Relaxation rate of a birth–death process with pairwise autocatalysis

A count n = 0, 1, 2, … rises by one at rate b(n) = 16 + 0.25n + 0.2n(n − 1) (inflow + division + pairwise autocatalysis) and falls by one at rate d(n) = n(n + 1) + 8 min(n, 1) (recombination with an excess partner + service). Bound the generator's gap Δ, with no cut-off on n.

Bounds are rounded outwards (lower ones down, upper ones up), and the constant B in Hardy's inequality is rounded up. Percentages come from the printed bounds.

For any observable f, the differences f(n+1) − f(n) decay under a tridiagonal matrix whose row n is −d(n), a(n) = b(n) + d(n+1), −b(n+1). Constants drop out, so its lowest level is Δ. A positive trial vector with successive ratios v(n) gives Chen's Barta-type bound Δ ≥ inf κ(n), κ = a(n) − d(n)/v(n−1) − b(n+1)v(n).
With v = 1, κ = 1.6n + 1.75 for n ≥ 1, and runs 9.75, 3.35, 4.95, 6.55, 8.15, 9.75, …. Its least value is at n = 1, so Δ ≥ 67/20.

From π(n+1)/π(n) = b(n)/d(n+1), the equilibrium π runs 0.127, 0.203, 0.236, 0.199, 0.128, 0.065, 0.028, 0.010, 0.0033, …, with median 2. Hardy's inequality gives Δ ≥ 1/(4B), where B is the largest product of a tail's probability and the resistance Σ1/(πb) between it and the median. From the unrounded π, the largest on each side are 0.127 × 0.796 for n ≤ 0 and 0.235 × 0.531 for n ≥ 4. So Δ ≥ 1/(4 × 0.125) ≥ 2.00.

To force κ ≥ x, take p(n) = b(n+1)v(n) from the pivots p(n) = a(n) − x − b(n)d(n)/p(n−1):
n | b | d | a | p at x = 6.3, rounded down | at 6.4, up
0 | 16 | 0 | 26 | 19.7 | 19.6
1 | 16.25 | 10 | 30.25 | 15.7 | 15.56
2 | 16.9 | 14 | 36.9 | 15.52 | 15.3
3 | 17.95 | 20 | 45.95 | 16.51 | 16.09
4 | 19.4 | 28 | 57.4 | 18.19 | 17.24
5 | 21.25 | 38 | 71.25 | 20.55 | 18.02
6 | 23.5 | 50 | 87.5 | 24.02 | 15.9
7 | 26.15 | 64 | 106.15 | 30.17 | −5.507
8 | 29.2 | 80 | 127.2 | – | –
As p(7) ≥ b(8), continue with v = 1. Then κ(8 + j) − 6.3 ≥ 1.6j + 8.25 ≥ 0, so Δ ≥ 6.3. The pivot −5.507 shows that a finite block has a level at or below 6.4, so Δ ≤ 6.4.

The same two tests, with x optimized:
pivots kept | tail v | Δ ≥ | Δ ≤ | width over the best upper bound | seconds
2 | 1 | 4.94 | 15.3 | 164% | 0.03
4 | 1 | 5.59 | 8.46 | 45% | 0.02
6 | 1 | 6.17 | 6.77 | 9.5% | 0.03
8 | 1 | 6.310 | 6.389 | 1.2% | 0.03
10 | 1 | 6.3254 | 6.3328 | 0.12% | 0.03
12 | 1 | 6.32665 | 6.32717 | 0.0082% | 0.03
14 | 1 | 6.32672 | 6.32676 | <0.001% | 0.04

So 6.32672 ≤ Δ ≤ 6.32676, a width of under 0.001% of the upper bound. Hardy reaches 32% of that bound, and v = 1 reaches 53%. The test function n has ⟨b⟩/Var n ≈ 17.8/2.75, about 1.02 times that bound (uncertified).